A trapped particle with a non-parabolic dispersion

(a) A particle in three dimensions has the energy K + 4r², with ħ = 1 and K = p² − 24/(1 + p²) − 4/(1 + p²)², where p is the size of its momentum. Enclose its lowest level with angular momentum ℓ = 2, written 4E₀.
(b) As in (a), with K = p² − 64/(1 + p²) − 4/(1 + p²)².

Bounds are rounded outwards (lower ones down, upper ones up). Gaps and percentages come from the rounded numbers as printed.

(a) In momentum space the trap acts as the kinetic energy and K as the potential. Renaming p as r and dividing by 4 gives H = −∇² + V. Here V = r²/4 − 6/(1 + r²) − 1/(1 + r²)². Writing ψ = r²Yf(r), with Y a spherical harmonic, makes f a radial function in 7 dimensions, with ∇²f = f″ + 6f′/r and weight r⁶. Put y = 1/(1 + r²) ∈ (0, 1], so that y′ = −2ry², r² = 1/y − 1 and V = 1/(4y) − 1/4 − 6y − y².

For real W(r), integrating ‖f′ + Wf‖² by parts gives H = A†A + U, with A = d/dr + W and U = V + div W − W², where div W = W′ + 6W/r. As A†A ≥ 0, E₀ ≥ inf U, and a number lies under U if the difference can be written with no negative term.

With W = ary, U = 1/(4y) − 1/4 + (−a² + 5a − 6)y + (a² + 2a − 1)y², and inf U is largest near a = 3.37. For W = 3ry,
  div W = 15y + 6y² and W² = 9y − 9y²
  U = 1/(4y) − 1/4 + 14y²
  y(U − 3/2) = 1/4 − 7y/4 + 14y³ = 14y(y − 1/4)² + 7(y − 3/16)² + 1/256 ≥ 0
so E₀ ≥ 3/2 = 1.5.

With W = r(a + by), U = (1/4 − a²)/y + a² − 2ab + 7a − 1/4 + (2ab − b² + 5b − 6)y + (b² + 2b − 1)y², and inf U is largest near a = 0.500 and b = 1.03. For W = r(1/2 + 31y/30),
  div W = 7/2 + 31y/6 + 31y²/15 and W² = 1/(4y) + 47/60 + 31y/900 − 961y²/900
  U = 37/15 − 781y/900 + 1921y²/900
  U − 19/8 = 11/120 − 781y/900 + 1921y²/900 = (55451/27000)(y − 15/71)² + 2179y²/27000 ≥ 0
so E₀ ≥ 19/8 = 2.375.

Upper bound. The mean energy of any trial state is at least E₀. The state f = y^a has ⟨yⁿ⁺¹⟩/⟨yⁿ⟩ = (4a + 2n − 7)/(2(2a + n)), and kinetic energy 7a(4a − 7)/(2(2a + 1)). So ⟨H⟩ = 7a(4a − 7)/(2(2a + 1)) + (2a − 1)/(2(4a − 9)) − 1/4 − 3(4a − 7)/(2a) − (4a − 7)(4a − 5)/(8a(2a + 1)), which has a minimum near a = 2.57, and a = 5/2 gives E₀ ≤ 35/8 + 2 − 1/4 − 9/5 − 1/8 = 21/5 = 4.2.

A more flexible state does better. Take f = (1 − y)φ with φ = y³, so that f′/φ = r(8y² − 6y). Averaging over the normalized φ², ⟨yⁿ⁺¹⟩/⟨yⁿ⟩ = (2n + 5)/(2(n + 6)), so ⟨1/y⟩ = 10/3, ⟨y⟩ = 5/12, ⟨y²⟩ = 5/24, ⟨y³⟩ = 15/128 and ⟨y⁴⟩ = 55/768. Then
  norm = ⟨1 − 2y + y²⟩ = 1 − 5/6 + 5/24 = 3/8
  kinetic = ⟨36y − 132y² + 160y³ − 64y⁴⟩ = 15 − 55/2 + 75/4 − 55/12 = 5/3
  potential = ⟨1/(4y) − 3/4 − 21y/4 + 43y²/4 − 4y³ − y⁴⟩ = 5/6 − 3/4 − 35/16 + 215/96 − 15/32 − 55/768 = −311/768
and E₀ ≤ (5/3 − 311/768)/(3/8) = 323/96 < 3.365.

So 2.375 ≤ E₀ ≤ 3.365, a gap of 11% of the height above the bottom of the well (9.40). Numerically (uncertified) E₀ ≈ 2.4022. On the same scale the lower bounds 1.500 and 2.375 miss it by 9.6% and 0.29%, and the upper bounds 4.200 and 3.365 by 19% and 10%.

(b) Here V = r²/4 − 16/(1 + r²) − 1/(1 + r²)². Put y = 1/(1 + r²) ∈ (0, 1], so that y′ = −2ry², r² = 1/y − 1 and V = 1/(4y) − 1/4 − 16y − y².

With W = ary, U = 1/(4y) − 1/4 + (−a² + 5a − 16)y + (a² + 2a − 1)y², and inf U is largest near a = 4.08. For W = 4ry,
  div W = 20y + 8y² and W² = 16y − 16y²
  U = 1/(4y) − 1/4 − 12y + 23y²
  y(U + 1) = 1/4 + 3y/4 − 12y² + 23y³ = 23y(y − 3/10)² + (9/5)(y − 11/30)² + 1/125 ≥ 0
so E₀ ≥ −1.

With W = r(a + by), U = (1/4 − a²)/y + a² − 2ab + 7a − 1/4 + (2ab − b² + 5b − 16)y + (b² + 2b − 1)y², and inf U is largest near a = 0.500 and b = 2.62. For W = r(1/2 + 5y/2),
  div W = 7/2 + 25y/2 + 5y² and W² = 1/(4y) + 9/4 + 15y/4 − 25y²/4
  U = 1 − 29y/4 + 41y²/4
  U + 185/656 = 841/656 − 29y/4 + 41y²/4 = (41/4)(y − 29/82)² ≥ 0
so E₀ ≥ −185/656 > −0.29.

With W = r(a + by + ky²), U = (1/4 − a²)/y + a² − 2ab + 7a − 1/4 + (2ab − 2ak − b² + 5b − 16)y + (2ak + b² − 2bk + 2b + 3k − 1)y² + (2bk − k² + 4k)y³ + k²y⁴, and inf U is largest near a = 0.500, b = 2.89 and k = −0.977. For W = r(1/2 + 57y/20 − 9y²/10),
  div W = 7/2 + 57y/4 + 3y² − 18y³/5 and W² = 1/(4y) + 13/5 + 1749y/400 − 4941y²/400 + 297y³/50 − 81y⁴/100
  U = 13/20 − 2449y/400 + 5741y²/400 − 477y³/50 + 81y⁴/100
  U + 3/20 = (y − 3/10)²[(1 − y)(2061/250 − 81y/100) + 377/625] + 469/125000 + 17y/25000 ≥ 0
so E₀ ≥ −3/20 = −0.15.

Upper bound. The state f = y^a has ⟨yⁿ⁺¹⟩/⟨yⁿ⟩ = (4a + 2n − 7)/(2(2a + n)), and kinetic energy 7a(4a − 7)/(2(2a + 1)). So ⟨H⟩ = 7a(4a − 7)/(2(2a + 1)) + (2a − 1)/(2(4a − 9)) − 1/4 − 4(4a − 7)/a − (4a − 7)(4a − 5)/(8a(2a + 1)), which has a minimum near a = 2.70, and a = 3 gives E₀ ≤ 15/2 + 5/6 − 1/4 − 20/3 − 5/24 = 29/24 < 1.21.

A more flexible state does better. Take f = (1 − y)φ with φ = y³, so that f′/φ = r(8y² − 6y). Averaging over the normalized φ², ⟨yⁿ⁺¹⟩/⟨yⁿ⟩ = (2n + 5)/(2(n + 6)), so ⟨1/y⟩ = 10/3, ⟨y⟩ = 5/12, ⟨y²⟩ = 5/24, ⟨y³⟩ = 15/128 and ⟨y⁴⟩ = 55/768. Then
  norm = ⟨1 − 2y + y²⟩ = 1 − 5/6 + 5/24 = 3/8
  kinetic = ⟨36y − 132y² + 160y³ − 64y⁴⟩ = 15 − 55/2 + 75/4 − 55/12 = 5/3
  potential = ⟨1/(4y) − 3/4 − 61y/4 + 123y²/4 − 14y³ − y⁴⟩ = 5/6 − 3/4 − 305/48 + 205/32 − 105/64 − 55/768 = −1211/768
and E₀ ≤ (5/3 − 1211/768)/(3/8) = 23/96 < 0.24.

So −0.15 ≤ E₀ ≤ 0.24, a gap of 2.3% of the height above the bottom of the well (17.0). Numerically (uncertified) E₀ ≈ −0.045. On the same scale the lower bounds −1.00, −0.29 and −0.15 miss it by 5.6%, 1.4% and 0.62%, and the upper bounds 1.21 and 0.24 by 7.4% and 1.7%.